Lower bounds from smaller clusters, for charges (−2, −3, +4, +1) of masses (10, 10, 5, 1) in a plane

Four point charges move in a continuous plane, with H = Σ pᵢ²/2mᵢ + Σᵢ<ⱼ qᵢqⱼ/rᵢⱼ and ħ = 1. Particles 1 to 4 have charges −2, −3, +4, +1 and masses 10, 10, 5, 1. E is the bottom of the spectrum, at zero total momentum. Labels such as 13 name groups of particles. Bound E by splitting H.

Bounds are rounded outwards (lower ones down, upper ones up). Gaps, and percentages of them, come from the printed numbers.

If H is split into pieces, E is at least the sum of their ground energies. An attraction −g/r with kinetic energy νk²/2, where the momentum k is conjugate to the separation, has the ground energy −2g²/ν. An isolated pair has ν = 1/mᵢ + 1/mⱼ:
attracting pairs | g | ν | energy alone
13 | 8 | 0.3 | −426.7
14 | 2 | 1.1 | −80/11
23 | 12 | 0.3 | −960
24 | 3 | 1.1 | −16.36

Drop the repulsions (12, 34) and divide each particle's kinetic energy equally among its attractions. Rounded down, the pairs get ν₁₃ = ν₂₃ = 0.15; ν₁₄ = ν₂₄ = 0.55, so E ≥ −2[64/0.15 + 4/0.55 + 144/0.15 + 9/0.55] ≥ −2820.7. Better, particle 1 gives all to 13; 2 gives all to 23; 3 gives 0.3 to 13 and 0.7 to 23; 4 gives 0.4 to 14 and 0.6 to 24. Then ν₁₃ = 0.16; ν₁₄ = 0.4; ν₂₃ = 0.24; ν₂₄ = 0.6, and E ≥ −2[64/0.16 + 4/0.4 + 144/0.24 + 9/0.6] = −2050.0.

At zero total momentum p₁ can be eliminated, and any combination Σcₙpₙ with cⱼ − cᵢ = 1 (and c₁ = 0) is conjugate to the separation of i and j. A semidefinite program picks
k₁₃ = 0.71p₂ + p₃ + 0.48p₄, ν₁₃ = 0.237
k₁₄ = 0.01p₂ + 0.01p₃ + p₄, ν₁₄ = 0.418
k₂₃ = −0.53p₂ + 0.47p₃ − 0.13p₄, ν₂₃ = 0.278
k₂₄ = −0.01p₂ + 0.99p₄, ν₂₄ = 0.627
To three decimals, Σνk² is 0.198p₂² + 0.298p₃² + 1.092p₄² + 0.198p₂·p₃ + 0.196p₂·p₄ + 0.202p₃·p₄, and twice the kinetic energy is 0.2p₂² + 0.3p₃² + 1.1p₄² + 0.2p₂·p₃ + 0.2p₂·p₄ + 0.2p₃·p₄. Unrounded, the latter minus the former is positive semidefinite. So E ≥ −2[64/0.237 + 4/0.418 + 144/0.278 + 9/0.627] ≥ −1624.0.

A triple can also keep part of a repulsion. Each takes a positive part of the kinetic form, which fixes its three ν (rounded here, with their shares of the isolated values; the rest of each is spent in triples that lack that pair). Its energy is at least inf (hφ)/φ for its Hamiltonian h and any φ > 0 (Barta). Here log φ is a polynomial of 255 terms in compactified distances, and Bernstein expansions verify the infimum. With optimized shares:
134: potential −0.32/r₁₃ − 2/r₁₄ + 1.4/r₃₄, with ν₁₃ = 0.01716 (5.7%), ν₁₄ = 0.61132 (56%), ν₃₄ = 0.57464 (48%). Its pair 14 alone would have −13.09, and the triple is above −13.71.
234: potential −0.48/r₂₃ − 3/r₂₄ + 2.6/r₃₄, with ν₂₃ = 0.01232 (4.1%), ν₂₄ = 0.47120 (43%), ν₃₄ = 0.44005 (37%). Its pair 24 alone would have −38.20, and the triple is above −40.26.
123: potential −7.68/r₁₃ − 11.52/r₂₃ + 6/r₁₂, with ν₁₃ = 0.2818 (94%), ν₂₃ = 0.2876 (96%), ν₁₂ = 0.1789 (89%). Its pair 23 alone would have −922.9, and the triple is above −1006.48.
No attraction goes to 124. So E ≥ −13.71 − 40.26 − 1006.48 ≥ −1060.5.

From above, 200 correlated Gaussians give E ≤ −1049.5, in ball arithmetic. Relative to that energy:
pieces | E ≥ | gap | seconds
pairs, equal shares | −2820.7 | 169% | –
pairs, tuned shares | −2050.0 | 95% | –
pairs, mixed momenta | −1624.0 | 55% | 0.02
triples | −1060.5 | 1.0% | 86
Thus −1060.5 ≤ E ≤ −1049.5, from the row for triples. Triples close 98% of the gap that pairs leave.

The rest is uncertified. The triples' own trial energies add up to −1050.0, so up to about 95% of their gap comes from bounding them, and the rest from the splitting. With the repulsions dropped, the best triples would give about −1570. In the Gaussian state the repulsion is 308 (12) and 15.6 (34), or 56% of the pairs' gap of 574.5. Each triple's mean in that state exceeds its bound. The last column is the loss, relative to |E|, of the best splitting without that triple and its copies.
triple | mean | excess, over all copies | loss without it
134 | −12.10 | 1.61 | 0.66%
234 | −37.29 | 2.97 | 1.9%
123 | −1000.17 | 6.31 | 49%

The relaxations' optimal ⟨1/r⟩, beside the Gaussian state's:
pairs | coupling | pairs' optimum | triples' optimum | Gaussians
12 | +6 | dropped | 51 | 51.3
13 | −8 | 135 | 70 | 70.4
14 | −2 | 19.1 | 5.7 | 3.97
23 | −12 | 173 | 150 | 153
24 | −3 | 19.1 | 4.9 | 3.93
34 | +4 | dropped | 4.2 | 3.91